The Hartree–Fock weight in HNCl⁻, from energy moments

HNCl⁻ lies in the yz plane, with z pointing from N to Cl and H on the +y side. It has N–H = 1.05 Å, N–Cl = 1.90 Å and ∠HNCl = 95°. Ĥ is the Coulomb Hamiltonian of 14 electrons (12 more are frozen) in 9 orbitals: 6a′² 7a′² 8a′² 2a″² 9a′² 10a′² 3a″² of Hartree–Fock (RHF) in aug-cc-pVDZ, and the 2 virtual combinations closest to the STO-3G space. Its rounded integrals define a finite-basis problem, not the continuum one. Energies are in mEh, with totals counted from E(RHF) = −514.467 Eh. The Fock levels are 6a′ −885 (58% on Cl), 7a′ −715, 8a′ −316 (50% on N), 2a″ −245 (79% on Cl), 9a′ −235 (75% on Cl), 10a′ −177 (62% on Cl), 3a″ −108 (77% on N), 11a′ 500 (71% on N) and 12a′ 826 (55% on H). Percentages are uncertified weights of orbitals on atoms and, below, of vectors in excitations i → a of the RHF determinant (only the largest are listed).

ψ is the lowest of 302 ¹A′ states (in Cs), with energy E₀. Bound w = |⟨Φ|ψ⟩|², for the RHF determinant Φ, from its Lanczos coefficients a_k (diagonal) and b_k, which encode its energy moments, and a sharp floor under the second level. Bounds are rounded outwards. Widths are taken from the printed bounds; other table entries, intermediate steps and diagnostics use unrounded values.

As exceptions, (V/D)², the share of the variance and the share of the slack come from the printed numbers.

The second ¹A′ level (82% 10a′ → 11a′), rounded down, is β = 243. A verified Cholesky factorization of Ĥ − β plus a rank-one term proves that only ψ lies below it (this step needs the whole matrix, and is not timed below). So w is Φ's whole weight below 243. These are the heaviest excitations in ψ, each with the norm V and mean energy D of its part of ĤΦ, and the first-order weight (V/D)² (all uncertified):
excitation | coupling V | energy D | (V/D)² | weight in ψ
9a′² → 11a′² | 89 | 1029 | 0.0075 | 0.0078
9a′ 10a′ → 11a′² | 56 | 929 | 0.0036 | 0.0042
8a′² → 12a′² | 94 | 1721 | 0.0030 | 0.0036
8a′ 10a′ → 12a′² | 78 | 1820 | 0.0018 | 0.0029
8a′ 9a′ → 11a′² | 45 | 899 | 0.0025 | 0.0016

Their V² make up 38% of the variance, b₁² = 270.46². With a₁ = 0, Cantelli's inequality gives w ≥ 243²/(243² + 270.46²) ≈ 0.446. Next, a₂ = 1636.10, so the Ritz values are 818.05 ∓ √(818.05² + 270.46²) = −43.55 and 1679.65. As E₀ is below the first, averaging (Ĥ − 1679.65)² in Φ gives w ≤ (270.46² + 1679.65²)/1723.20² ≈ 0.975 (Gauss). For the other side, the pivots of the Lanczos matrix minus β start from d₁ = −243, with d₂ = 1636.10 − 243 + 270.46²/243 = 1694.1. Closing the chain with a* = β + b₂²/d₂ = 243 + 564.25²/1694.1 = 430.9 makes β an eigenvalue, with the levels −68.5, 243 and 1892.6 (Gauss–Radau) and the lowest eigenvector (1, −0.2534, 0.2863). No spectrum with these moments has less weight below β (Chebyshev–Markov–Stieltjes), so w ≥ 1/(1 + 0.2534² + 0.2863²) ≈ 0.872.

Repeating this for 10 steps (0.6 ms to find a_k and b_k), the lowest levels also enclose E₀ (Lehmann, Ritz). The last column uses the uncertified w = 0.96120:
k | a_k | b_k | d_k | a* | E₀ ≥ | E₀ ≤ | w ≥ | w ≤ | width/(1 − w)
1 | 0 | 270 | −243 | −58 | −301.1 | 0 | 0.446 | 1 | 14
2 | 1636 | 564 | 1694 | 431 | −68.6 | −43.5 | 0.872 | 0.975 | 2.7
3 | 1982 | 936 | 1551 | 808 | −53.2 | −47.8 | 0.939 | 0.968 | 0.75
4 | 2308 | 1168 | 1499 | 1153 | −50.7 | −48.9 | 0.953 | 0.965 | 0.31
5 | 2657 | 1187 | 1504 | 1179 | −49.93 | −49.38 | 0.9581 | 0.9625 | 0.11
6 | 2771 | 1146 | 1592 | 1068 | −49.69 | −49.51 | 0.9601 | 0.9617 | 0.041
7 | 2725 | 1474 | 1657 | 1554 | −49.624 | −49.558 | 0.96071 | 0.96140 | 0.018
8 | 3683 | 1576 | 2129 | 1409 | −49.597 | −49.572 | 0.96099 | 0.96128 | 0.0075
9 | 3626 | 1590 | 2217 | 1383 | −49.5855 | −49.5770 | 0.96112 | 0.96124 | 0.0031
10 | 3375 | 1401 | 1993 | 1228 | −49.5816 | −49.5788 | 0.961175 | 0.961213 | 0.00098

At k = 3, 77% of the slack is in the lower bound, whose spectrum puts 0.034 at 243. The true second level has 3.4×10⁻⁷, and the heaviest excited levels have 0.0053 at 435 (48% 9a′ → 11a′), 0.0023 at 662 (41% 9a′ 10a′ → 11a′²) and 0.0034 at 975 (17% 8a′² → 11a′ 12a′), uncertified. Lowering β to 97 or 9 would leave w ≥ 0.878 or 0.609. Knowing E₀ = −49.58 would give Eckart's w ≥ 243/292.58 ≈ 0.830, and Gordon's w ≤ 1/(1 + (49.58/270.46)²) ≈ 0.968, and then [0.948, 0.964] at k = 2, [0.9580, 0.9619] at k = 3 and [0.9601, 0.9614] at k = 4.

Varying N–Cl, with new orbitals each time:
N–Cl | b₁ | a₂ | b₂ | β | w ≥ (Cantelli) | w at k = 2 | w later | heaviest excitation
1.70 Å | 277 | 1756 | 558 | 325 | 0.579 | [0.915, 0.977] | [0.9659, 0.9698] at k = 4 | 0.55% 9a′² → 11a′²
1.90 Å | 270 | 1636 | 564 | 243 | 0.446 | [0.872, 0.975] | [0.9581, 0.9625] at k = 5 | 0.78% 9a′² → 11a′²
2.20 Å | 255 | 1574 | 551 | 174 | 0.317 | [0.824, 0.976] | [0.9551, 0.9577] at k = 7 | 0.59% 9a′² → 11a′²
2.60 Å | 239 | 1552 | 525 | 80 | 0.100 | [0.655, 0.978] | [0.9508, 0.9557] at k = 9 | 1.4% 2a″² → 11a′²
3.00 Å | 234 | 1536 | 523 | 47 | 0.038 | [0.503, 0.979] | [0.9359, 0.9384] at k = 11 | 3.8% 2a″² → 11a′²

So w falls at each step up to 2.20 Å.